Can H₅⁴⁺ as a piece of the face-centred cubic lattice hold together at any size?

Nuclei 1–5, each of charge 1, are fixed at (0,0,1), (1,0,0), (2,0,1), (3,1,1) and (4,0,1), in units of a/√2. An electron in ℝ³, at distances r₁, …, r₅ from them, has H = −½Δ − 1/r₁ − … − 1/r₅ in atomic units. Does its ground energy E(a), plus the nuclear repulsion, ever fall below hydrogen's −0.5? If the charges are multiplied by t, below which t* does some size fall under the scaled atom's −0.5t²?

Bounds are rounded outwards (lower ones down, upper ones up), with coefficients of −1/a² rounded up and sizes after "up to" rounded down. The gap comes from the printed bounds.

The point group C₂ makes the sites within {1,5} and {2,4} equivalent. The repulsion is u/a with u = 4/1 + 2/1.41 + 1/1.73 + 2/2.24 + 1/2.83, which with exact distances is between 7.23 and 7.24. So H₅⁴⁺ can be bound only where B = a(−0.5 − E) exceeds u.

Large a. For any vector field F, ‖∇ψ + Fψ‖² ≥ 0 shows that E is above the least value of W = potential + ½div F − ½F². Take F radial, of size Z(1 − r²/(0.5a)²), within 0.5a of each nucleus Z, and zero elsewhere. There the other charges Z′, at distances xa, attract by at most Φ/a + Gr/a², with Φ = Σ Z′/x and G = Σ Z′/(x(x − 0.5)). So W ≥ −Z²/2 − Φ/a − Gr/a² + (Z²r²/2 − 2Zr)/(0.5a)². Minimizing over r leaves −Z²/2 − Φ/a − (2 + 0.25G/Z)²/(0.5a²). Outside, W is harmonic, and it jumps up on leaving a sphere, so it is no lower. With exact distances and Φ and G rounded up, E is above the least of these:
site 1: Φ = 1/1 + 1/1.41 + 1/2.24 + 1/2.83 ≈ 2.51 and G = 1/(1×0.5) + 1/(1.41×0.914) + 1/(2.24×1.74) + 1/(2.83×2.33) ≈ 3.19, giving −0.5 − 2.51/a − 15.7/a²;
site 2: Φ = 2/1 + 1/1.73 + 1/2.24 ≈ 3.03 and G = 2/(1×0.5) + 1/(1.73×1.23) + 1/(2.24×1.74) ≈ 4.73, giving −0.5 − 3.03/a − 20.3/a²;
site 3: Φ = 2/1 + 2/1.41 ≈ 3.42 and G = 2/(1×0.5) + 2/(1.41×0.914) ≈ 5.55, giving −0.5 − 3.42/a − 23/a².

Small a. E rises with a (Lieb–Simon) from the united atom's −12.5, so B ≤ u up to a = 7.23/12 ≥ 0.6. Birman–Schwinger floors carry that on. They keep 4 shells of Sturmians a site, and overstate the attraction by giving all later shells the next one's strength, 1/5:
E(0.6) ≥ −5.19 covers a ≤ 7.23/4.69, so up to 1.5.
E(1.5) ≥ −2.86 covers a ≤ 7.23/2.36, so up to 3.
E(3) ≥ −1.86 covers a ≤ 7.23/1.36, so up to 5.3.
E(5.3) ≥ −1.63 covers a ≤ 7.23/1.13, so up to 6.3.
From 6.3 on, the large-a formula gives B ≤ 7.1 ≤ 7.23. So no size of this H₅⁴⁺ is bound. With 1, 2 and 3 shells the steps only get to 1.7, 3.2 and 4.7. It takes 4 steps with 4 shells (0.1 s) and 4 steps with 6 shells (0.4 s).

Charges times t, at size a/t, have t² times the energy and t³ times the repulsion, so t* = sup B/u. (Below it the cluster beats one atom and bare nuclei, though it may still break up in other ways.) The floors below use 10 shells, or where starred Neumann bracketing with a sphere around each nucleus. Between rows E rises, and a²E lies above its chord, being a minimum of functions linear in a. That gives a ceiling on B throughout the stretch from the row before. The last column, from Gaussians, is uncertified.
a | E ≥ | B ≤ | B ≤, throughout | B ≈
0.5 | −5.741 | 2.63 | 2.88 | 2.62
1 | −3.737 | 3.24 | 3.24 | 3.23
1.5 | −2.821 | 3.49 | 3.49 | 3.48
2 | −2.291 | 3.59 | 3.59 | 3.57
2.5 | −1.946 | 3.62 | 3.62 | 3.60
3 | −1.706 | 3.62 | 3.63 | 3.59
4 | −1.397 | 3.59 | 3.64 | 3.53
5 | −1.219 | 3.60 | 3.62 | 3.47
6 | −1.110 | 3.66 | 3.67 | 3.44
8 | −0.9990 | 4.00 | 4.00 | 3.42
10 | −0.9542 | 4.55 | 4.55 | 3.42
12 | −0.9342* | 5.22 | 5.22 | 3.42
15 | −0.8281* | 4.93 | 5.22 | 3.41
Beyond 15, the large-a formula gives B ≤ 4.96. At a = 2.5 a Sturmian trial function has E ≤ −1.931, so B reaches 3.57. The ceiling 5.22 comes from 12 ≤ a ≤ 15, where B is really about 3.41, so most of the slack there is in the floors. So 3.57/7.24 ≤ t* ≤ 5.22/7.23, or t* is in [0.493, 0.722], a gap of 46% of the lower end.